A parabolic quantum dot with Dresselhaus coupling and an exchange field

An electron in the continuum plane has H = ½π² + ½r² + (1/3)(σ_xπ_x − σ_yπ_y) + σ_z, with π = p, Pauli matrices σ and ħ = m = e = 1. Enclose E, the lowest level with J = L_z − σ_z/2 = 1/2.

Bounds, including intermediate ones, are rounded outwards (lower ones down, upper ones up). Relative gaps and percentages come from the printed numbers.

With n₊ and n₋ circular quanta, L_z = n₊ − n₋ and the energy is 1 + n₊ + n₋ + σ_z. The coupling raises n₊ while turning ↓ to ↑, with the squared element (1/9)(n₊ + 1), and raises n₋ while turning ↑ to ↓, with (1/9)(n₋ + 1). The sector is a chain with energies aᵢ and bonds bᵢ from i to i + 1:
i | n₊, n₋, spin | aᵢ | bᵢ²
0 | 0, 0, ↓ | 0 | 1/9
1 | 1, 0, ↑ | 3 | 1/9
2 | 1, 1, ↓ | 2 | 2/9
3 | 2, 1, ↑ | 5 | 2/9
4 | 2, 2, ↓ | 4 | 1/3
5 | 3, 2, ↑ | 7 | 1/3
6 | 3, 3, ↓ | 6 | 4/9

Read as a gauge field, the coupling costs 1/9, and the diamagnetic inequality gives H ≥ 1 − 1/9 − 1 = −1/9.

Cutting the chain gives upper bounds. For lower bounds, Cauchy–Schwarz trades each bond b of the tail for shifts −w and −b²/w of its two sites. If the tail then stays above ε, there are at most as many levels below ε as negative pivots dᵢ = aᵢ − ε − bᵢ²/dᵢ₊₁.

Keep 3 sites, with w = 0.056 from b₂ on. Site 3 becomes 5 − 0.056 − (2/9)/0.056 ≥ 0.975746, and site 4 becomes 4 − 0.056 − (2/9)/0.056 ≥ −0.024254. Every two sites these rise by 0.016 and 0.016. At ε = −0.037271:
  d₂ = 2.037271 − 0.056 ≈ 1.981271
  d₁ = 3.037271 − (1/9)/1.981271 ≈ 2.9811903
  d₀ = 0.037271 − (1/9)/2.9811903 ≈ 0.00000028
With no negative pivots, E ≥ −0.037271. The plain cut at ε = −0.037251 has
  d₂ = 2.037251
  d₁ = 3.037251 − (1/9)/2.037251 ≈ 2.98271127
  d₀ = 0.037251 − (1/9)/2.98271127 ≈ −0.00000072
With one negative pivot, E ≤ −0.037251.

Keep 5 sites, with w = 0.056 from b₄ on. Site 5 becomes 7 − 0.056 − (1/3)/0.056 ≥ 0.9916190476, and site 6 becomes 6 − 0.056 − (1/3)/0.056 ≥ −0.0083809524. Every two sites these rise by 0.016 and 0.016. At ε = −0.0372667683:
  d₄ = 4.0372667683 − 0.056 ≈ 3.9813
  d₃ = 5.0372667683 − (2/9)/3.9813 ≈ 4.98145
  d₂ = 2.0372667683 − (2/9)/4.98145 ≈ 1.99265682
  d₁ = 3.0372667683 − (1/9)/1.99265682 ≈ 2.9815064838
  d₀ = 0.0372667683 − (1/9)/2.9815064838 ≈ 0.000000000069
With no negative pivots, E ≥ −0.0372667683. The plain cut at ε = −0.0372667658 has
  d₄ = 4.0372667658
  d₃ = 5.0372667658 − (2/9)/4.03727 ≈ 4.982224
  d₂ = 2.0372667658 − (2/9)/4.982224 ≈ 1.992663749
  d₁ = 3.0372667658 − (1/9)/1.992663749 ≈ 2.98150667523
  d₀ = 0.0372667658 − (1/9)/2.98150667523 ≈ −0.000000000038
With one negative pivot, E ≤ −0.0372667658.

In exact arithmetic, with gaps relative to the oscillator energy 1:
sites | first w | lower | upper | relative gap | seconds
1 | 0.056 | −0.057 | 0.001 | 0.058 | 0.03
2 | 0.057 | −0.03729 | −0.03659 | 7.0e-4 | 0.04
3 | 0.056 | −0.037271 | −0.037251 | 2.0e-5 | 0.04
4 | 0.056 | −0.03726677 | −0.03726659 | 1.8e-7 | 0.04
5 | 0.056 | −0.0372667683 | −0.0372667658 | 2.5e-9 | 0.05

The eigenstate's weights on sites 0 to 4 are about 0.9873, 0.0123, 3.5e-4, 3.1e-6 and 4.3e-8 (uncertified). They give ⟨σ_z⟩ ≈ −0.975. Second-order perturbation theory from site 0 gives 0 − (1/9)/3 ≈ −0.037037, which is above the best upper bound by 0.023% of 1.

The lowest level at six values of J:
J | without the coupling | lower | upper
3/2 | 1 | 0.92637 | 0.92638
1/2 | 0 | −0.03727 | −0.03726
−1/2 | 1 | 0.86538 | 0.86539
−3/2 | 2 | 1.78139 | 1.78140
−5/2 | 3 | 2.70642 | 2.70643
−7/2 | 4 | 3.63807 | 3.63808
Of these, J = 1/2 is the lowest. Any other J has n₊ ≥ 2 or n₋ ≥ 4, so its quanta carry at least 2. Completing squares with a share 0.25 of that energy absorbs the coupling, and leaves at least 1 + 0.75·2 + min(−1 − (1/9)/0.25, 1 − (1/9)/0.25) ≥ 1.055, so J = 1/2 is the ground state.